Three-index conditions on a few orbitals: the 2-fluoroallyl radical (C₃H₄F) with its H1–C1–C2–F dihedral at 55°, (5e, 5o)

The model geometry is planar C2v, with these bond lengths in Å: C1–C2, C2–C3 1.38; C2–F 1.34; C1–H1, C3–H4 1.09; C1–H2, C3–H3 1.08. Angles: C3–C2–C1 126°, H1–C1–C2 121°, H2–C1–C2 120°. Dihedral: C3–C2–C1–H1 180°. From there the two halves turn rigidly about C1–C2, until the dihedral H1–C1–C2–F is 55°. H is the Coulomb Hamiltonian of 5 electrons in the 5 natural orbitals of a doublet CASSCF/6-31G solution, with 13 inner orbitals kept full. This finite model is defined by its integrals in double precision, and its lower bounds say nothing about the continuum.

Orbitals (main atomic weights):
1: σ(C1–C2); C1 2p 38%, C2 2p 33%
2: π(C2–C3); C2 2p 45%, C3 2p 44%
3: on C1; C1 2p 80%, C3 2p 16%
4: π*(C2–C3); C2 2p 49%, C3 2p 40%
5: σ*(C1–C2); C1 2p 27%, C2 2s 24%, C2 2p 23%

The determinant Φ with occupations |22100⟩ and unpaired spins up lies at −215.2069 hartree. E is H's lowest doublet eigenvalue, in millihartree (mEh) from there, and −E will be called the correlation energy. On which orbitals must T1 and T2′ be imposed to mend the DQG lower bound?

Energy bounds are rounded outwards (lower ones down, upper ones up). The gaps and percentages that follow come from the printed numbers.

⟨H⟩ is linear in the one- and two-electron density matrices (the moments), so its minimum under conditions that every state obeys is a lower bound, here certified in interval arithmetic. The minimizing moments are called the optimum. With annihilators a, occupations n = a†a and their total N, ⟨B†B⟩ ≥ 0 for any linear combination B of monomials aa (D), a†a† (Q) or a†a (G). For aaa (T1) or a†aa (T2), the three-electron terms cancel in ⟨B†B + BB†⟩ ≥ 0. T2′ is ⟨B†B + CC†⟩ ≥ 0, where C is of type a†aa and B adds single annihilators to it. With S_z = S = 1/2, the sum rules are ⟨X(N↑ − 3)⟩ = ⟨X(N↓ − 2)⟩ = ⟨XS₊⟩ = 0 for X = 1 or a†a.

Full CI (75 doublet functions) gives a state Ψ with the leading weights |22100⟩ 0.921, |20120⟩ 0.034, |21110⟩ 0.027, |02102⟩ 0.0044, |20210⟩ 0.0040, |21020⟩ 0.0030 and occupations 1.985, 1.890, 1.001, 0.109, 0.015. Ψ proves E ≤ −57.9438 and is numerically exact, so a lower bound's gap to that is its own slack. DQG gives E ≥ −60.45 in 0.1 s, a gap of 2.5062 mEh, or 4.3% of the correlation energy.

Restricted to k orbitals, T1 and T2′ are matrices with one row for each operator, or C(2k,3) + 2k C(2k,2) + 2k rows. The DQG optimum, with (uncertified) occupations 1.983, 1.885, 1.001, 0.114, 0.017, violates them by over 10⁻⁵ on 1 of the 10 pairs, 10 of the 10 triples and 5 of the 5 quadruples of orbitals. An eigenvalue is the least value of a condition's mean square over B with coefficients of norm 1. Each line below adds the conditions on one of the most violated sets to DQG, or on all sets of a size at once, as separate matrices.
orbitals | rows | lowest eigenvalue | E ≥ | DQG gap closed
{1,5} | 32 | −0.00018 | −60.44 | 0.4%
{1,3,5} | 116 | −0.0018 | −60.16 | 12%
{1,3,4} | 116 | −0.00072 | −60.44 | 0.4%
{1,2,5} | 116 | −0.00071 | −60.33 | 4.8%
{1,2,4,5} | 288 | −0.0028 | −59.079 | 55%
{1,3,4,5} | 288 | −0.0024 | −59.622 | 33%
{1,2,3,5} | 288 | −0.0024 | −59.616 | 33%
{1,2,3,4} | 288 | −0.0017 | −60.04 | 16%
all pairs | 320 | – | −60.44 | 0.4%
all triples | 1160 | – | −59.819 | 25%
all quadruples | 1440 | – | −58.662 | 71%

Now grow the best of those quadruples, 1 [σ(C1–C2)], 2 [π(C2–C3)], 4 [π*(C2–C3)] and 5 [σ*(C1–C2)], by adding each time the orbital that exposes the lowest eigenvalue. The DQG optimum violates T1 on the set. Take B₁ = a₅↓a₅↑a₂↑ and B₂ = a₅↑a₄↓a₁↑ (braces are anticommutators).
rounded mean of | Ψ | DQG
{B₁†, B₁} = n₂↑n₅↑n₅↓ + (1−n₂↑)(1−n₅↑)(1−n₅↓) = 1 − n₂↑ − n₅↑ − n₅↓ + n₂↑n₅↑ + n₂↑n₅↓ + n₅↑n₅↓ | 0.0468 | 0.0490
{B₂†, B₂} = n₁↑n₄↓n₅↑ + (1−n₁↑)(1−n₄↓)(1−n₅↑) | 0.0008 | 0.0000
{B₁†, B₂} = −[n₅↑ + (1−n₅↑)]a†₂↑a†₅↓a₄↓a₁↑ = −a†₂↑a†₅↓a₄↓a₁↑ | 0.0052 | 0.0059
In the last column B₂ has a mean square of about zero, which by Cauchy–Schwarz leaves no room for such a cross term. For B = B₁ − 6B₂, ⟨B†B + BB†⟩ = 0.0490 + 36×0.0000 − 12×0.0059 = −0.0218, against 0.0132 in Ψ.
The DQG optimum violates T2′ on the set. Take B₁ = a†₅↓a₅↑a₄↑ and B₂ = a†₂↓a₅↑a₁↑.
rounded mean of | Ψ | DQG
{B₁†, B₁} = n₄↑n₅↑(1−n₅↓) + (1−n₄↑)(1−n₅↑)n₅↓ = n₅↓ + n₄↑n₅↑ − n₄↑n₅↓ − n₅↑n₅↓ | 0.0010 | 0.0010
{B₂†, B₂} = n₁↑(1−n₂↓)n₅↑ + (1−n₁↑)n₂↓(1−n₅↑) | 0.0003 | 0.0000
{B₁†, B₂} = [n₅↑ + (1−n₅↑)]a†₂↓a†₄↑a₅↓a₁↑ = a†₂↓a†₄↑a₅↓a₁↑ | 0.0003 | 0.0010
In the last column B₂ has a mean square of about zero, which by Cauchy–Schwarz leaves no room for such a cross term. For B = B₁ − B₂, ⟨B†B + BB†⟩ = 0.0010 + 0.0000 − 2×0.0010 = −0.0010, against 0.0007 in Ψ. With 288 rows on {1,2,4,5} (0.4 s), E ≥ −59.079: 55% of the DQG gap is closed.

Orbital 3 [on C1] comes last. The previous optimum violates T1 on the enlarged set. Take B₁ = a₅↓a₅↑a₂↑, B₂ = a₅↓a₅↑a₃↑ and B₃ = a₅↓a₄↑a₁↑.
rounded mean of | Ψ | optimum
{B₁†, B₁} = n₂↑n₅↑n₅↓ + (1−n₂↑)(1−n₅↑)(1−n₅↓) = 1 − n₂↑ − n₅↑ − n₅↓ + n₂↑n₅↑ + n₂↑n₅↓ + n₅↑n₅↓ | 0.04677 | 0.04709
{B₂†, B₂} = n₃↑n₅↑n₅↓ + (1−n₃↑)(1−n₅↑)(1−n₅↓) | 0.02633 | 0.02613
{B₃†, B₃} = n₁↑n₄↑n₅↓ + (1−n₁↑)(1−n₄↑)(1−n₅↓) | 0.00263 | 0.00271
{B₁†, B₂} = [n₅↑n₅↓ − (1−n₅↑)(1−n₅↓)]a†₂↑a₃↑ = −(1 − n₅↑ − n₅↓)a†₂↑a₃↑ | −0.01726 | −0.01842
{B₁†, B₃} = [n₅↓ + (1−n₅↓)]a†₂↑a†₅↑a₄↑a₁↑ = a†₂↑a†₅↑a₄↑a₁↑ | −0.00735 | −0.00771
{B₂†, B₃} = [n₅↓ + (1−n₅↓)]a†₃↑a†₅↑a₄↑a₁↑ = a†₃↑a†₅↑a₄↑a₁↑ | −0.00210 | −0.00313
For B = B₁ + B₂ + 3B₃, the last column gives ⟨B†B + BB†⟩ = 0.04709 + 0.02613 + 9×0.00271 − 2×0.01842 − 6×0.00771 − 6×0.00313 = −0.00427, against 0.00555 in Ψ.
The previous optimum violates T2′ on the enlarged set. Take B₁ = a†₁↓a₅↑a₂↑, B₂ = a†₁↓a₅↑a₃↑ and B₃ = a†₁↓a₄↑a₁↑.
rounded mean of | Ψ | optimum
{B₁†, B₁} = (1−n₁↓)n₂↑n₅↑ + n₁↓(1−n₂↑)(1−n₅↑) = n₁↓ − n₁↓n₂↑ − n₁↓n₅↑ + n₂↑n₅↑ | 0.04757 | 0.04784
{B₂†, B₂} = (1−n₁↓)n₃↑n₅↑ + n₁↓(1−n₃↑)(1−n₅↑) | 0.02660 | 0.02639
{B₃†, B₃} = n₁↑(1−n₁↓)n₄↑ + (1−n₁↑)n₁↓(1−n₄↑) | 0.00270 | 0.00298
{B₁†, B₂} = [(1−n₁↓)n₅↑ − n₁↓(1−n₅↑)]a†₂↑a₃↑ = −(n₁↓ − n₅↑)a†₂↑a₃↑ | −0.01730 | −0.01842
{B₁†, B₃} = [(1−n₁↓) + n₁↓]a†₂↑a†₅↑a₄↑a₁↑ = a†₂↑a†₅↑a₄↑a₁↑ | −0.00735 | −0.00771
{B₂†, B₃} = [(1−n₁↓) + n₁↓]a†₃↑a†₅↑a₄↑a₁↑ = a†₃↑a†₅↑a₄↑a₁↑ | −0.00210 | −0.00313
For B = 2B₁ + 2B₂ + 7B₃, the last column gives ⟨B†B + BB†⟩ = 4×0.04784 + 4×0.02639 + 49×0.00298 − 8×0.01842 − 28×0.00771 − 28×0.00313 = −0.00794, against 0.02598 in Ψ. With 580 rows on {1,2,3,4,5} (1.3 s), E ≥ −57.9688: 99.0% of the DQG gap is closed, and 0.0250 mEh (0.043% of the correlation energy) is left.

Leaving one orbital out loses part of the full gain, from DQG to T1 and T2′ on all orbitals:
orbital | occupation in Ψ | E ≥ | share of the full gain lost
1 [σ(C1–C2)] | 1.985 | −60.06 | 84%
2 [π(C2–C3)] | 1.890 | −59.622 | 67%
3 [on C1] | 1.001 | −59.079 | 45%
4 [π*(C2–C3)] | 0.109 | −59.616 | 66%
5 [σ*(C1–C2)] | 0.015 | −60.04 | 83%

So 4 of the 5 orbitals, with 50% of the rows, bring 55% of what all 5 gain.